Lower bounds from smaller clusters, for charges (+3, +3, −2, −2, −2) of masses (5, 5, 5, 1, 1) in a plane

Five point charges move in a continuous plane, with H = Σ pᵢ²/2mᵢ + Σᵢ<ⱼ qᵢqⱼ/rᵢⱼ and ħ = 1. Particles 1 to 5 have charges +3, +3, −2, −2, −2 and masses 5, 5, 5, 1, 1. E is the bottom of the spectrum, at zero total momentum, with identical particles symmetric in space. Labels such as 13 name groups of particles. Bound E by splitting H.

Bounds are rounded outwards (lower ones down, upper ones up). Gaps, and percentages of them, come from the printed numbers.

If H is split into pieces, E is at least the sum of their ground energies. An attraction −g/r with kinetic energy νk²/2, where the momentum k is conjugate to the separation, has the ground energy −2g²/ν. An isolated pair has ν = 1/mᵢ + 1/mⱼ:
attracting pairs | g | ν | energy alone
13, 23 | 6 | 0.4 | −180
14, 15, 24, 25 | 6 | 1.2 | −60

Drop the repulsions (12, 34, 35, 45) and divide each particle's kinetic energy equally among its attractions. Rounded down, the pairs get ν₁₃ = ν₂₃ = 1/6; ν₁₄ = ν₁₅ = ν₂₄ = ν₂₅ = 17/30, so E ≥ −2[2 × 36/(1/6) + 4 × 36/(17/30)] ≥ −1372.24. Better, particle 1 gives all to 13; 2 gives all to 23; 3 gives 0.5 to 13 and 0.5 to 23; 4 gives 0.5 to 14 and 0.5 to 24; 5 gives 0.5 to 15 and 0.5 to 25. Then ν₁₃ = ν₂₃ = 0.3; ν₁₄ = ν₁₅ = ν₂₄ = ν₂₅ = 0.5, and E ≥ −2[2 × 36/0.3 + 4 × 36/0.5] = −1056.00.

At zero total momentum p₁ can be eliminated, and any combination Σcₙpₙ with cⱼ − cᵢ = 1 (and c₁ = 0) is conjugate to the separation of i and j. A semidefinite program picks
k₁₃ = 0.679p₂ + p₃ + 0.467p₄ + 0.467p₅, ν₁₃ = 0.339
k₁₄ = 0.182p₂ + 0.125p₃ + p₄ + 0.128p₅, ν₁₄ = 0.656
k₁₅ = 0.182p₂ + 0.125p₃ + 0.128p₄ + p₅, ν₁₅ = 0.656
k₂₃ = −0.679p₂ + 0.321p₃ − 0.211p₄ − 0.211p₅, ν₂₃ = 0.339
k₂₄ = −0.182p₂ − 0.057p₃ + 0.818p₄ − 0.054p₅, ν₂₄ = 0.656
k₂₅ = −0.182p₂ − 0.057p₃ − 0.054p₄ + 0.818p₅, ν₂₅ = 0.656
To three decimals, Σνk² is 0.4p₂² + 0.399p₃² + 1.197p₄² + 1.197p₅² + 0.4p₂·p₃ + 0.399p₂·p₄ + 0.399p₂·p₅ + 0.399p₃·p₄ + 0.399p₃·p₅ + 0.398p₄·p₅, and twice the kinetic energy is 0.4p₂² + 0.4p₃² + 1.2p₄² + 1.2p₅² + 0.4p₂·p₃ + 0.4p₂·p₄ + 0.4p₂·p₅ + 0.4p₃·p₄ + 0.4p₃·p₅ + 0.4p₄·p₅. Unrounded, the latter minus the former is positive semidefinite. So E ≥ −2[2 × 36/0.339 + 4 × 36/0.656] ≥ −863.81.

A triple can also keep part of a repulsion. Each takes a positive part of the kinetic form, which fixes its three ν (rounded here, with their shares of the isolated values; the rest of each is spent in triples that lack that pair). Its energy is at least inf (hφ)/φ for its Hamiltonian h and any φ > 0 (Barta). Here log φ is a polynomial of 255 terms in compactified distances, and Bernstein expansions verify the infimum. With optimized shares:
134 (and likewise 135, 234, 235): potential −1.02/r₁₃ − 2.16/r₁₄ + 2/r₃₄, with ν₁₃ = 0.06977 (17%), ν₁₄ = 0.28540 (24%), ν₃₄ = 0.09858 (8.2%). Its pair 14 alone would have −32.70, and the triple is above −33.218.
145 (and likewise 245): potential −1.56/r₁₄ − 1.56/r₁₅ + 2/r₄₅, with ν₁₄ = 0.1979 (16%), ν₁₅ = 0.1979 (16%), ν₄₅ = 0.1007 (5.0%). Its pair 14 alone would have −24.59, and the triple is above −24.966.
123: potential −3.96/r₁₃ − 3.96/r₂₃ + 5.22/r₁₂, with ν₁₃ = 0.2473 (62%), ν₂₃ = 0.2473 (62%), ν₁₂ = 0.0800 (20%). Its pair 13 alone would have −126.8, and the triple is above −128.523.
124 (and likewise 125): potential −2.28/r₁₄ − 2.28/r₂₄ + 1.89/r₁₂, with ν₁₄ = 0.4718 (39%), ν₂₄ = 0.4718 (39%), ν₁₂ = 0.0023 (0.58%). Its pair 14 alone would have −22.04, and the triple is above −33.976.
So E ≥ −4 × 33.218 − 2 × 24.966 − 128.523 − 2 × 33.976 ≥ −379.28.

From above, 300 correlated Gaussians give E ≤ −289.00, in ball arithmetic. Relative to that energy:
pieces | E ≥ | gap | seconds
pairs, equal shares | −1372.24 | 375% | –
pairs, tuned shares | −1056.00 | 265% | –
pairs, mixed momenta | −863.81 | 199% | 0.03
triples | −379.28 | 31% | 120
Thus −379.28 ≤ E ≤ −289.00, from the row for triples. Triples close 84% of the gap that pairs leave.

The rest is uncertified. The triples' own trial energies add up to −374.07, so up to about 5.8% of their gap comes from bounding them, and the rest from the splitting. With the repulsions dropped, the best triples would give about −823. In the Gaussian state the repulsion is 132 (12), 107 (34, 35) and 38.9 (45), or 48% of the pairs' gap of 574.81. Each triple's mean in that state exceeds its bound. The last column is the loss, relative to |E|, of the best splitting without that triple and its copies.
triple | mean | excess, over all copies | loss without it
134 (×4) | −22.451 | 43.068 | 33%
145 (×2) | −14.459 | 21.014 | 9.0%
123 | −122.760 | 5.763 | 35%
124 (×2) | −23.759 | 20.434 | 18%

The relaxations' optimal ⟨1/r⟩, beside the Gaussian state's:
pairs | coupling | pairs' optimum | triples' optimum | Gaussians
12 | +9 | dropped | 10 | 14.7
13, 23 | −6 | 70.8 | 39 | 38.9
14, 15, 24, 25 | −6 | 36.6 | 19 | 16.2
34, 35 | +4 | dropped | 7.5 | 13.4
45 | +4 | dropped | 5.0 | 9.73